Spin conditions in density-matrix bounds: AlO₂, (7e, 6o)

The model geometry is linear, with these bond lengths in Å: each Al–O 1.65. H is the Coulomb Hamiltonian of 7 electrons in the 6 natural orbitals of a ²B₃g CASSCF/cc-pVDZ solution, with 11 inner orbitals (5 ag, 4 b₁u, 1 b₂u, 1 b₃u) kept full. This finite model is defined by its integrals in double precision, and its lower bounds say nothing about the continuum.

Orbitals (D2h labels; main atomic weights):
1 (b₃u): π(Al–O); O 2p 81%, Al 3p 18%
2 (b₂g): nonbonding π; O 2p 99%
3 (b₂u): π(Al–O); O 2p 74%, Al 3p 26%
4 (b₃g): nonbonding π; O 2p 99%
5 (b₂u): π*(Al–O); Al 3p 73%, O 2p 26%
6 (b₃u): π*(Al–O); Al 3p 80%, O 2p 18%

The determinant Φ with occupations |222100⟩ and unpaired spins up lies at −391.5150 hartree. E is H's lowest doublet eigenvalue, in millihartree (mEh) from there, and −E will be called the correlation energy. How much does each way of imposing the spin tighten the lower bound, and can the bounds order the doublet and the quartet of this H?

Energy bounds are rounded outwards (lower ones down, upper ones up). The gaps and percentages that follow come from the printed numbers.

⟨H⟩ is linear in the one- and two-electron density matrices (the moments), so its minimum under conditions that every state obeys is a lower bound, here certified in interval arithmetic. The minimizing moments are called the optimum. With annihilators a, occupations n = a†a and their total N, ⟨B†B⟩ ≥ 0 for any linear combination B of monomials aa (D), a†a† (Q) or a†a (G). For aaa (T1) or a†aa (T2), the three-electron terms cancel in ⟨B†B + BB†⟩ ≥ 0. T2′ is ⟨B†B + CC†⟩ ≥ 0, where C is of type a†aa and B adds single annihilators to it.

Full CI (51 ²B₃g functions) gives a state Ψ with the leading weights |222100⟩ 0.860, |221110⟩ 0.057, |211201⟩ 0.043, |121111⟩ 0.013, |220120⟩ 0.013, |210211⟩ 0.0034 and occupations 1.976, 1.947, 1.850, 1.047, 0.104, 0.077. Another doublet lies only about 6.0 mEh higher, so an optimum may resemble a mixture of states more than Ψ. Ψ proves E ≤ −108.478 and is numerically exact, so a lower bound's gap to that is its own slack. The lowest quartet (⁴B₃g, led by |221110⟩ 0.863, |122101⟩ 0.057) is at most 95.328 and the lowest sextet (⁶B₂u, led by |211111⟩ 0.9996, |111112⟩ 0.0004) is at most 472.1.

With only ⟨X(N − 7)⟩ = 0, for X = 1 or a†a, every spin is admitted. ⟨X(S_z − 1/2)⟩ = 0 admits every S ≥ 1/2. ⟨S²⟩ = 3/4 can also be put on spin-averaged moments. One can also fix ⟨S²⟩ together with any S_z of the doublet. In the top component, S_z = 1/2, which is Ψ's and has 4 ↑ and 3 ↓ electrons, ⟨S₋S₊⟩ = 3/4 − 1/2×3/2 = 0, so ⟨XS₊⟩ = 0 as well.

Lower bounds on E, with gaps over the correlation energy:
imposed | moments | DQG | DQG+T1 | DQG+T1+T2′ | seconds | ⟨S²⟩ at DQG
no spin | 117 | −136.9 (26%) | −118.26 (9.0%) | −110.67 (2.0%) | 0.05/0.08/0.3 | 0.44
S², averaged | 117 | −132.3 (22%) | −118.20 (9.0%) | −110.64 (2.0%) | 0.04/0.07/0.3 | 0.75
S_z = 1/2 alone | 274 | −118.81 (9.5%) | −113.73 (4.8%) | −109.129 (0.60%) | 0.1/0.2/1.1 | 0.76
S², S_z = 1/2, S₊ | 274 | −118.45 (9.2%) | −113.42 (4.6%) | −109.085 (0.56%) | 0.1/0.2/1.0 | 0.75

The top component closes 58% of the averaged DQG gap.

With S_z = 1/2 alone, the DQG optimum breaks ⟨XS₊⟩ = 0 for X = a†₂↓a₂↑.
term of XS₊ | Ψ | that optimum
a†₁↑a†₂↓a₂↑a₁↓ | −0.001 | 0.009
n₂↓ − n₂↑n₂↓ | 0.026 | 0.028
a†₂↓a†₃↑a₃↓a₂↑ | −0.001 | −0.003
a†₂↓a†₄↑a₄↓a₂↑ | 0.000 | 0.000
a†₂↓a†₅↑a₅↓a₂↑ | 0.000 | 0.003
a†₂↓a†₆↑a₆↓a₂↑ | −0.024 | −0.025
sum | 0.000 | 0.012

Even in the top component, the DQG optimum violates T1, for example on orbitals 1 [π(Al–O)], 2 [nonbonding π] and 6 [π*(Al–O)]. For B = a₆↓a₂↓a₁↓ (braces are anticommutators), {B†, B} = n₁↓n₂↓n₆↓ + (1−n₁↓)(1−n₂↓)(1−n₆↓) = 1 − n₁↓ − n₂↓ − n₆↓ + n₁↓n₂↓ + n₁↓n₆↓ + n₂↓n₆↓ has the rounded mean 0.000 in Ψ, but −0.029 in that optimum. Alone, this inequality gives E ≥ −117.75, closing 7.0% of the gap.

There too, the DQG optimum violates T2, for example on orbitals 4 [nonbonding π] and 5, 6 [π*(Al–O)]. For B = a†₆↓a₅↓a₄↓, {B†, B} = n₄↓n₅↓(1−n₆↓) + (1−n₄↓)(1−n₅↓)n₆↓ = n₆↓ + n₄↓n₅↓ − n₄↓n₆↓ − n₅↓n₆↓ has the mean 0.009 in Ψ, but −0.023 in that optimum. Alone, this inequality gives E ≥ −117.47, closing 9.8% of the gap.

With averaged moments, the DQG optimum violates T1, for example on orbitals 3 [π(Al–O)], 4 [nonbonding π] and 5 [π*(Al–O)]. For B = a₅↑a₄↑a₃↑, {B†, B} = n₃↑n₄↑n₅↑ + (1−n₃↑)(1−n₄↑)(1−n₅↑) = 1 − n₃↑ − n₄↑ − n₅↑ + n₃↑n₄↑ + n₃↑n₅↑ + n₄↑n₅↑ has the rounded mean 0.000 in the averaged Ψ, but −0.021 in that optimum.

The quartet is bounded with averaged moments and ⟨S²⟩ = 15/4. With the top component's bounds and the two trial energies, that encloses its height above the doublet.
conditions | quartet ≥ | at least | at most
DQG | 33.1 | 33.1 − (−108.478) = 141.578 | 95.328 − (−118.45) = 213.778
DQG+T1 | 45.9 | 45.9 − (−108.478) = 154.378 | 95.328 − (−113.42) = 208.748
DQG+T1+T2′ | 49.0 | 49.0 − (−108.478) = 157.478 | 95.328 − (−109.085) = 204.413
DQG proves that the doublet is the lower of the two in these orbitals, and the last rung pins the splitting to a width of 46.935, or 23% of the trial energies' difference.